Building the Kantorovich potential of four electrons on 9 sites of a square lattice

A finite lattice model has four electrons, at most one per site. The sites are A (1,0), B (2,0), C (3,0), D (0,1), E (1,1), F (2,1), G (0,2), H (1,2), J (3,2):

    A B C
  D E F
  G H   J

The softened Coulomb pair energy 200/√(r² + 1) is rounded to w = 141, 115, 89, 82, 67, 63, 60, 53 at squared distances r² = 1, 2, 4, 5, 8, 9, 10, 13. The mean occupations are ρ = A 0.8, B 0.5, C 0.4, D 0.7, E 0.5, F 0.3, G 0.4, H 0.3, J 0.1. A plan is a mixture of configurations (lists of occupied sites) with these means, and V is the least mean repulsion of any plan. No quantum state with these occupations has less.

The pair energies are
    B   C   D   E   F   G   H   J
A 141  89 115 141 115  82  89  67
B     141  82 115 141  67  82  82
C          60  82 115  53  67  89
D             141  89 141 115  60
E                 141 115 141  82
F                      82 115 115
G                         141  63
H                              89

Given any potential u on the sites, call a configuration's repulsion minus its sum of u its net energy. If c is the lowest of the 126 net energies, averaging gives V ≥ c + Σ u_i ρ_i. Start from the Fermi–Amaldi potential, 3/4 of Σ_{j≠i} w_ij ρ_j, rounded: u = A 268, B 290, C 232, D 263, E 330, F 315, G 262, H 292, J 225. The lowest is BEGJ, with c = 524 − 290 − 330 − 262 − 225 = −583, so V ≥ −583 + 1110.7 = 527.7.

If every lowest configuration has at most k electrons in a set S, but ρ(S) > k, raising u on S by δ gains δ(ρ(S) − k), until a fuller configuration ties. Each step scans many sets for an S with a large gain. It lists the configurations that are lowest, then one that ties with them soonest and its present net energy.
1. S = ADEF has ρ = 2.3 but gets 1 from BEGJ. CEFG has 2 there, at 588 − 232 − 330 − 315 − 262 = −551, so δ = 32. Now u = (300, 290, 232, 295, 362, 347, 262, 292, 225), c = −615, V ≥ 569.3.
2. S = ABCDEGH has ρ = 3.6 but gets 3 from BEGJ, CEFG. ACEG has 4 there, at 562 − 300 − 232 − 362 − 262 = −594, so δ = 21. Now u = (321, 311, 253, 316, 383, 347, 283, 313, 225), c = −678, V ≥ 581.9.
3. S = AB has ρ = 1.3 but gets at most 1 from ACEG, BEGJ, CEFG. ABGJ has 2 there, at 502 − 321 − 311 − 283 − 225 = −638, so δ = 40. Now u = (361, 351, 253, 316, 383, 347, 283, 313, 225), c = −718, V ≥ 593.9.
4. S = ADEF has ρ = 2.3 but gets at most 2 from ABGJ, ACEG, BEGJ. ADFH has 3 there, at 638 − 361 − 316 − 347 − 313 = −699, so δ = 19. Now u = (380, 351, 253, 335, 402, 366, 283, 313, 225), c = −756, V ≥ 599.6.
5. S = BCDEF has ρ = 2.4 but gets 2 from ACEG, ADFH. ACDF has 3 there, at 583 − 380 − 253 − 335 − 366 = −751, so δ = 5. Now u = (380, 356, 258, 340, 407, 371, 283, 313, 225), c = −766, V ≥ 601.6.
6. S = DG has ρ = 1.1 but gets 1 from ACDF, ACEG, ADFH, BDEJ. ADFG has 2 there, at 624 − 380 − 340 − 371 − 283 = −750, so δ = 16. Now u = (380, 356, 258, 356, 407, 371, 299, 313, 225), c = −782, V ≥ 603.2.
7. S = AB has ρ = 1.3 but gets 1 from ACDF, ACEG, ADFG, ADFH, BDEJ. ABDH has 2 there, at 624 − 380 − 356 − 356 − 313 = −781, so δ = 1. Now u = (381, 357, 258, 356, 407, 371, 299, 313, 225), c = −783, V ≥ 603.5.
8. S = BCDEFGH has ρ = 3.1 but gets 3 from ABDH, ABEG, ACDF, ACEG, ADFG, ADFH, BDEJ. BDEF has 4 there, at 709 − 357 − 356 − 407 − 371 = −782, so δ = 1. Now u = (381, 358, 259, 357, 408, 372, 300, 314, 225), c = −786, V ≥ 603.6.

The lowest configurations can now be mixed into ρ, and such a plan attains the bound:
probability | configuration | repulsion | sum of u
0.3 | ABDH | 141 + 115 + 89 + 82 + 82 + 115 = 624 | 1410
0.3 | ACEG | 89 + 141 + 82 + 82 + 53 + 115 = 562 | 1348
0.1 | ACDF | 89 + 115 + 115 + 60 + 115 + 89 = 583 | 1369
0.1 | ADFG | 115 + 115 + 82 + 89 + 141 + 82 = 624 | 1410
0.1 | BDEF | 82 + 115 + 141 + 141 + 89 + 141 = 709 | 1495
0.1 | BDEJ | 82 + 115 + 82 + 141 + 60 + 82 = 562 | 1348
Hence V = 0.3·624 + 0.3·562 + 0.1·583 + 0.1·624 + 0.1·709 + 0.1·562 = 603.6, which is 137.34 below the mean field, Σ_{i<j} w_ij ρ_i ρ_j = 740.94. Relative to that 137.34, the gap was 55% initially, 16% after step 2, 2.9% after step 4, 0.29% after step 6 and 0.073% after step 7.

A state with this density exceeds V by its mean net energy above c. The next configurations are ABDF (1 above), AEFG (1 above), BDFG (1 above), ABFG (3 above), ACDE (9 above) and BDFH (9 above), which ties with one other. So any state with this density, quantum or classical, whose repulsion is at most 603.7 has at least 90% of its probability on the eight lowest ones.